The order of the levels of the Deutsch potential

In the continuum in three dimensions, H = −½∇² + V(r) in atomic units, with V(r) = −(1 − e^(−5r))/r. A level's label starts with its number of radial nodes plus ℓ + 1. In what order do the lowest levels come, and how short a proof does each step have?

Bounds are rounded outwards (lower ones down, upper ones up), and each staircase's heights away from the curve that it bounds, sometimes with an extra margin. Gaps between levels come from the printed numbers.

At a fixed energy ε, w = √r times the radial function obeys w″ = Qw in the variable ln r, with Q = (ℓ + ½)² + 2r²(V − ε). By Sturm's theorem its zeros count the sector's levels below ε, and raising Q can only remove zeros. So a staircase above Q can prove that one level is below ε, and a staircase below Q that the next is above. The table lists consecutive levels from a validated integration, with the running number of states, not counting spin. It then gives the gap to the next level, between the middles of their intervals and relative to the lower one's binding energy, a separating ε, and the fewest steps found for the two staircases, with at most 60 each and round radii.

level | E between | states | gap | ε | steps
1s | −0.4377 and −0.4376 | 1 | 71% | −0.17 | 4 + 3
2p | −0.12482 and −0.12481 | 4 | 6.3% | – | none found
2s | −0.11701 and −0.11700 | 5 | 53% | −0.07 | 6 + 3
3d | −0.0555553 and −0.0555552 | 10 | 0.12% | – | none found
3p | −0.0554912 and −0.0554911 | 13 | 4.2% | – | none found
3s | −0.05316 and −0.05315 | 14 | 41% | −0.035 | 8 + 4
4f | −0.031250000 and −0.031249999 | 21 | 0.00056% | – | none found
4d | −0.031249826 and −0.031249825 | 26 | 0.091% | – | none found
4p | −0.0312215 and −0.0312214 | 29 | – | – | –

On a step of height ±k², let a be k times its length in ln r. Then y = w′/w becomes k(y + k tanh a)/(k + y tanh a) for +k², and k(y − k tan a)/(k + y tan a) for −k². A finite first step starts w at y = k, and the last step adds a zero if it's entered with y < −k. A wall is an infinitely high step, which starts w at zero or ends the count. Each row gives the radius where a step ends, its height (proved in interval arithmetic), a, the new y and the zeros so far. The proof itself uses unrounded a and y.

For 1s < −0.17, Q = 0.25 − 2r + 0.34r² + 2r e^(−5r), and a staircase above Q must give at least one zero:
r | height | a | y | zeros
0.96 | 0.26 | – | 0.5099 | 0
4.9 | −1.34 | 1.887 | −11.68 | 0
8.3 | 7.08 | 1.402 | 3.228 | 1
∞ | wall | – | – | 1

For 2p > −0.17, Q = 2.25 − 2r + 0.34r² + 2r e^(−5r), and a staircase below Q must give no zeros:
r | height | a | y | zeros
1.15 | 0.406 | – | 0.6372 | 0
6.7 | −0.692 | 1.466 | −0.8780 | 0
∞ | 4.112 | – | k ≈ 2.028 | 0

For 2s < −0.07, Q = 0.25 − 2r + 0.14r² + 2r e^(−5r), and a staircase above Q must give at least two zeros:
r | height | a | y | zeros
0.53 | 0.26 | – | 0.5099 | 0
1.1 | −0.69 | 0.6065 | −0.04657 | 0
4.2 | −1.77 | 1.782 | 5.284 | 1
10 | −5.68 | 2.067 | −3.132 | 1
16 | 4.1 | 0.9517 | 11.21 | 2
∞ | wall | – | – | 2

For 3d > −0.07, Q = 6.25 − 2r + 0.14r² + 2r e^(−5r), and a staircase below Q must give no zeros:
r | height | a | y | zeros
3.5 | 0.964 | – | 0.9818 | 0
13.5 | −0.893 | 1.276 | −0.4814 | 0
∞ | 4.764 | – | k ≈ 2.183 | 0

For 3s < −0.035, Q = 0.25 − 2r + 0.07r² + 2r e^(−5r), and a staircase above Q must give at least three zeros:
r | height | a | y | zeros
0.67 | 0.3 | – | 0.5477 | 0
1.3 | −1 | 0.6628 | −0.1632 | 0
4.5 | −2.2 | 1.842 | 3.708 | 1
6.9 | −7.3 | 1.155 | −0.5867 | 1
21.5 | −10.2 | 3.630 | −2.530 | 2
27 | −2.7 | 0.3743 | −8.032 | 2
40 | 32.3 | 2.234 | 6.500 | 3
∞ | wall | – | – | 3

For 4f > −0.035, Q = 12.25 − 2r + 0.07r² + 2r e^(−5r), and a staircase below Q must give no zeros:
r | height | a | y | zeros
6.7 | 1.99 | – | 1.411 | 0
9.6 | −0.5 | 0.2543 | 0.8079 | 0
24 | −2.04 | 1.309 | −1.453 | 0
∞ | 4.56 | – | k ≈ 2.135 | 0